Uncertainty principles compared for a linear-plus-quadratic potential in four dimensions

A particle in four dimensions has H = −∇² + V with V = 2r² + r/4 (ħ²/2m = 1). E₀ is its lowest energy. Find which inequalities for the kinetic energy T bound E₀, and how well.

Bounds are rounded outwards (lower ones down, upper ones up). Gaps and percentages come from the rounded numbers as printed.

The ground state has no node, so work among radial states. Here ∇²ψ = ψ″ + 3ψ′/r, with weight r³.

The radial field r^q has divergence (q + 3)r^(q − 1), so Cauchy–Schwarz gives 4T⟨r^(2q)⟩ ≥ (q + 3)²⟨r^(q − 1)⟩². The power means ⟨r^k⟩^(1/k) grow with k.

Hardy, q = −1. T ≥ ⟨1/r²⟩, so H ≥ U = 2r² + r/4 + 1/r², and
  r²(U − 3) = 2r⁴ + r³/4 − 3r² + 1 = (r − 4/5)²(2r² + 69r/20 + 331/425) + (196/425)(r − 73/70)² ≥ 0
gives E₀ ≥ 3.

Coulomb, q = 0. With s = 1/⟨1/r⟩, T ≥ 9/(4s²), while ⟨r²⟩ ≥ s² and ⟨r⟩ ≥ s. So ⟨H⟩ ≥ F = 2s² + s/4 + 9/(4s²), and
  s²(F − 179/40) = 2s⁴ + s³/4 − 179s²/40 + 9/4 = (s − 1)²(2s² + 17s/4 + 13/8) + (2/5)(s − 5/4)² ≥ 0
gives E₀ ≥ 179/40 = 4.475.

Intermediate, q = 1/2. With s = ⟨r⟩, ⟨1/√r⟩² ≥ 1/s and T ≥ 49/(16s²), while ⟨r²⟩ ≥ s² and ⟨r⟩ = s. So ⟨H⟩ ≥ F = 2s² + s/4 + 49/(16s²), and
  s²(F − 83/16) = 2s⁴ + s³/4 − 83s²/16 + 49/16 = s(s − 9/8)²(2s + 19/4) + (95/32)(s − 81/80)² + 781/40960 ≥ 0
gives E₀ ≥ 83/16 = 5.1875.

Heisenberg, q = 1. With s = √⟨r²⟩, T ≥ 4/s². But ⟨r⟩ ≤ s points the wrong way for r/4, so the minimum of 2s² + s/4 + 4/s², about 5.952, is not shown to be a bound.

Upper bound. The mean energy of any trial state is at least E₀. The state ψ = e^(−a²r²/2) has ⟨rⁿ⁺²⟩/⟨rⁿ⟩ = (n + 4)/(2a²) and ⟨r⟩ = 3√π/(4a), and kinetic energy 2a². So ⟨H⟩ = 2a² + 4/a² + 3√π/(16a), which has a minimum near a = 1.20, and a = 6/5 gives E₀ ≤ 72/25 + 25/9 + 5√π/32 < 5.9348.

So 5.1875 ≤ E₀ ≤ 5.9348, a gap of 13% of the zero-point energy. Numerically (uncertified) E₀ ≈ 5.93457. On the same scale the lower bounds 3.0000, 4.4750 and 5.1875 miss it by 49%, 25% and 13%, and the upper by 0.0039%.